Ising triangular-lattice fragment of five spins with a mode that stretches one bond and shortens another

With Pauli matrices X, Y, Z, and no cut-off on the quanta, whose energy is the unit,
H = h + a†a + gV(a + a†), g = 0.6,
h = 0.25(X₁ + X₂ + X₃ + X₄ + X₅) − 0.25(Z₁Z₂ + Z₂Z₃ + Z₂Z₄ + Z₂Z₅ + Z₃Z₄ + Z₄Z₅),
V = Z₁Z₂ − Z₄Z₅.
Enclose the lowest energy E.

Bounds are rounded outwards (lower ones down, upper ones up). Gaps come from the printed numbers.

h has the lowest level −1.827. With |A|² = A†A, dropping |a + gV|² leaves h − 0.36V² ≥ −2.681, where
V² = 2 − 2Z₁Z₂Z₄Z₅.
The bound ignores the commutators
C = [h, V] = −0.5i(Y₁Z₂ + Z₁Y₂ − Y₄Z₅ − Z₄Y₅),
D = [V, C] = −X₁ − X₂ − X₄ − X₅,
C†C = 1 + 0.5(X₁X₂ + X₄X₅) − 0.5(Y₁Z₂Y₄Z₅ + Y₁Z₂Z₄Y₅ + Z₁Y₂Y₄Z₅ + Z₁Y₂Z₄Y₅).

Eigenstates have ⟨[H, Va]⟩ = ⟨(C − V)a − gV²⟩ = 0. Adding cg times this and its adjoint turns the square into |a + g(1 − c)V − gcC|², and leaves h − g²[(1 + c²)V² − c(1 − c)D + c²C†C]. Its lowest level, a lower bound on E for any c, is at least −2.665 at c = 0.03, −2.657 at 0.05, −2.647 at 0.1, −2.649 at 0.15 and −2.665 at 0.2 (near the best of eleven values tried, 9 ms in all). For c = 0.1 the operator is
h − 0.3636V² + 0.0324D − 0.0036C†C = −0.7308 + 0.2176(X₁ + X₂ + X₄ + X₅) + 0.25X₃ − 0.0018(X₁X₂ + X₄X₅) − 0.25(Z₁Z₂ + Z₂Z₃ + Z₂Z₄ + Z₂Z₅ + Z₃Z₄ + Z₄Z₅) + 0.0018(Y₁Z₂Y₄Z₅ + Y₁Z₂Z₄Y₅ + Z₁Y₂Y₄Z₅ + Z₁Y₂Z₄Y₅) + 0.7272Z₁Z₂Z₄Z₅.

The adiabatic bound works with the coordinate q = (a + a†)/2 instead. The zero-point energy of an oscillator of frequency κ gives a†a ≥ (1 − κ²)q² − (1 − κ)/2, and what is left can be minimized at each q. The lowest level of h + 1.2qV is concave in q, so it lies above its chords, and its slope is at most 2.4 in size. At q = −1.4, −1.2, …, 1.4 it is at least −4.005, −3.542, −3.088, −2.652, −2.258, −1.97, −1.84, −1.828, −1.939, −2.237, −2.645, −3.09, −3.549, −4.015, −4.485. With κ = 0.15 the worst piece is −1.219 − 2.33q + 0.9775q² − 0.425, at q ≈ 1.192, so E ≥ −3.033. A finer and wider grid gives −3.033 at κ = 0.15, and a coherent state at q = 1.15 gives E ≤ −2.575.

Ritz gives −2.109 with 1 quantum, −2.357 with 2, −2.557 with 4 and −2.591006 with 8. From below, E ≥ x if every 32×32 pivot Fₙ = h + n − x − (n + 1)g²VFₙ₊₁⁻¹V is positive, where a completed square shows Fₙ ≥ n/2 for large n. With that and Ritz at 19 quanta, E is in [−2.5911029, −2.5911028] (40 ms). Relative to the shift from h's level (≈ 0.764) the gaps are 12% (square), 7.3% (commutator) and 58% (adiabatic).

uncertified means | h | V² | D | C†C
lowest level at c = 0 | −1.43 | 3.47 | 1.72 | 0.87
at c = 0.1 | −1.37 | 3.61 | 1.39 | 0.87
Ritz state, with ⟨a†a⟩ ≈ 1.3 | −1.25 | 3.81 | 0.79 | 1.12

As g varies, with the lower bounds on the left:
g | square | commutator (c) | adiabatic (κ) | E | coherent state
0.15 | −1.851 | −1.845 (0.25) | −1.884 (0.9) | [−1.840, −1.839] | −1.827
0.3 | −1.944 | −1.919 (0.25) | −2.038 (0.6) | [−1.890, −1.889] | −1.830
0.45 | −2.187 | −2.143 (0.2) | −2.422 (0.3) | [−2.075, −2.074] | −2.004
0.6 | −2.681 | −2.647 (0.1) | −3.033 (0.15) | [−2.592, −2.591] | −2.575
0.9 | −4.377 | −4.362 (0.05) | −4.818 (0.1) | [−4.338, −4.337] | −4.334
1.2 | −6.863 | −6.855 (0.03) | −7.330 (0.05) | [−6.841, −6.840] | −6.839